Ground-state bootstrap of an anharmonic well in a magnetic field

A spinless particle of unit mass and charge moves in ℝ², with ħ = 1, in a uniform field B = 2 across the plane. H = ½(p − A)² + V, with A = ½B(−y, x) and
  V = x² + x⁴ − 0.5y² + 0.5y⁴ + x²y².
Bound the ground energy E₀ on both sides.

Bounds, including those on V and trial energies, are rounded outwards (lower ones down, upper ones up). Widths, growth factors and percentages come from the printed numbers, and keep two significant digits.

Expanded,
  H = 0.5p_x² + 0.5p_y² − xp_y + yp_x + x⁴ + x²y² + 0.5y⁴ + 1.5x².
Means are averaged over the symmetries (x, y) → (−x, −y); y → −y with complex conjugation. The equations of motion are
  i[H, x] = p_x + y
  i[H, y] = p_y − x
  i[H, p_x] = p_y − 4x³ − 2xy² − 3x
  i[H, p_y] = −p_x − 2x²y − 2y³
and stationarity gives
  O = xy: ⟨xp_y⟩ + ⟨yp_x⟩ − ⟨x²⟩ + ⟨y²⟩ = 0
  O = xp_x: ⟨p_x²⟩ + ⟨xp_y⟩ + ⟨yp_x⟩ − 4⟨x⁴⟩ − 2⟨x²y²⟩ − 3⟨x²⟩ = 0
  O = yp_y: ⟨p_y²⟩ − ⟨xp_y⟩ − ⟨yp_x⟩ − 2⟨x²y²⟩ − 2⟨y⁴⟩ = 0
No operator lowers the ground energy, so ⟨O†[H, O]⟩ ≥ 0:
  O = x − iy: −⟨xp_y⟩ + ⟨yp_x⟩ + ⟨x²⟩ + ⟨y²⟩ + 1 ≥ 0
  O = p_x + ip_y: −⟨p_x²⟩ − ⟨p_y²⟩ + 4⟨x³p_y⟩ − 2⟨x²yp_x⟩ + 2⟨xy²p_y⟩ − 2⟨y³p_x⟩ + 3⟨xp_y⟩ + 7⟨x²⟩ + 4⟨y²⟩ + 1.5 ≥ 0
  O = p_x − ip_y: ⟨p_x²⟩ + ⟨p_y²⟩ − 4⟨x³p_y⟩ + 2⟨x²yp_x⟩ − 2⟨xy²p_y⟩ + 2⟨y³p_x⟩ − 3⟨xp_y⟩ + 7⟨x²⟩ + 4⟨y²⟩ + 1.5 ≥ 0
  O = p_x − ix: −⟨p_x²⟩ + ⟨xp_y⟩ − ⟨yp_x⟩ − 4⟨x⁴⟩ − 2⟨x²y²⟩ + 3⟨x²⟩ + ⟨y²⟩ + 2 ≥ 0
  O = p_y − iy: −⟨p_y²⟩ + ⟨xp_y⟩ − ⟨yp_x⟩ − 2⟨x²y²⟩ − 2⟨y⁴⟩ + ⟨x²⟩ + 3⟨y²⟩ + 0.5 ≥ 0
Products of x and p are Weyl-ordered.

The lowest Landau level and V ≥ −0.126, which a sum of squares proves, give E₀ ≥ 0.874. With mixed moments, H equals 1.35 + Σ v†Gv, where the positive pivots of G's Gaussian elimination show that it is a sum of squares:
  v = (y², x², 1), G = [0.5, 0.5, −0.381; 0.5, 1, −0.48; −0.381, −0.48, 0.327], pivots ≈ 0.50, 0.50, 0.017
    v†Gv = x⁴ + x²y² + 0.5y⁴ − 0.96x² − 0.762y² + 0.327
  v = (p_y, ip_x, iy, x), G = [0.5, −0.297, −0.587, −0.5; −0.297, 0.5, 0.5, 1.09; −0.587, 0.5, 0.762, 0.959; −0.5, 1.09, 0.959, 2.46], pivots ≈ 0.50, 0.32, 0.0021, 0.016
    v†Gv = 0.5p_x² + 0.5p_y² − xp_y + yp_x + 2.46x² + 0.762y² − 1.677
So E₀ ≥ 1.35.

By themselves, squares O†O with O above weight 2 add nothing, since their leading terms can't cancel. They count in the rows that impose both ⟨O†O⟩ ≥ 0 and ⟨O†[H, O]⟩ ≥ 0. The weights are 1 for x and y and 2 for each momentum. The table has the least and greatest ⟨H⟩ that the constraints allow, for all O up to a weight, from exactly checked semidefinite duals. The width between them is relative to E₀ − min V ≈ 1.74.

constraints | free moments | lower | upper | width | seconds
squares only | 9 | 1.37 | none | — | 0.02
both, weight 2 | 7 | 1.37 | 1.94 | 0.33 | 0.04
both, weight 3 | 15 | 1.6156 | 1.647 | 0.018 | 0.06
both, weight 4 | 24 | 1.618177 | 1.61839 | 1.2×10⁻⁴ | 0.1
both, weight 5 | 39 | 1.61819069 | 1.61819100 | 1.8×10⁻⁷ | 0.7

A trial state with 46 oscillator states a mode gives E₀ ≤ 1.61819072. With constraints left out at weight 4, each bound's distance from the opposite end of the best interval, [1.61819069, 1.61819072], grows by the factor in brackets:

restriction | lower | upper
momenta appear in no product | 1.604 (×1000) | 1.94 (×1600)
no product of two momenta | 1.61805 (×10) | 1.61858 (×2.0)
no O above weight 2 mixes variables | 1.6149 (×240) | 1.6273 (×46)
⟨O†[H, O]⟩ ≥ 0 only to weight 3, stationarity kept | 1.6156 (×190) | 1.647 (×140)
⟨O†O⟩ only to weight 3 | 1.61723 (×70) | 1.6254 (×36)

With ⟨H⟩ at most the trial state's energy, the constraints bound other means, beside uncertified values.

mean of | certified at weight 4 | an optimum with squares only
L = xp_y − yp_x | [0.05807, 0.05824] | 0.17
x² + y² | [0.56843, 0.56860] | 0.76
x² − y² | [−0.18082, −0.18060] | −0.35
(x² + y²)² | [0.62171, 0.62188] | 0.58

The trial states (x + iy)ᵐ exp(−(x² + y²)/4v) have energies
  m = 0: 0.25/v + 1.5v + 5.5v² ≤ 1.719 at v = 0.24
  m = 1: 0.5/v − 1 + 3v + 16.5v² ≤ 2.732 at v = 0.22
At B = 0, weight 4 and a trial state put the ground energy in [1.348769, 1.348790], so the diamagnetic shift is in [0.2694006, 0.2694218]. Keeping the zero-field state adds B²⟨x² + y²⟩/8 ≈ 0.3139, which is 17% above the shift's upper bound. In other fields, at weight 4:

B | E₀ | ⟨xp_y − yp_x⟩
1 | [1.41896, 1.41944] | [0.0285, 0.0292]
3 | [1.918706, 1.918795] | [0.0879, 0.0885]
4 | [2.289558, 2.289602] | [0.1206, 0.1210]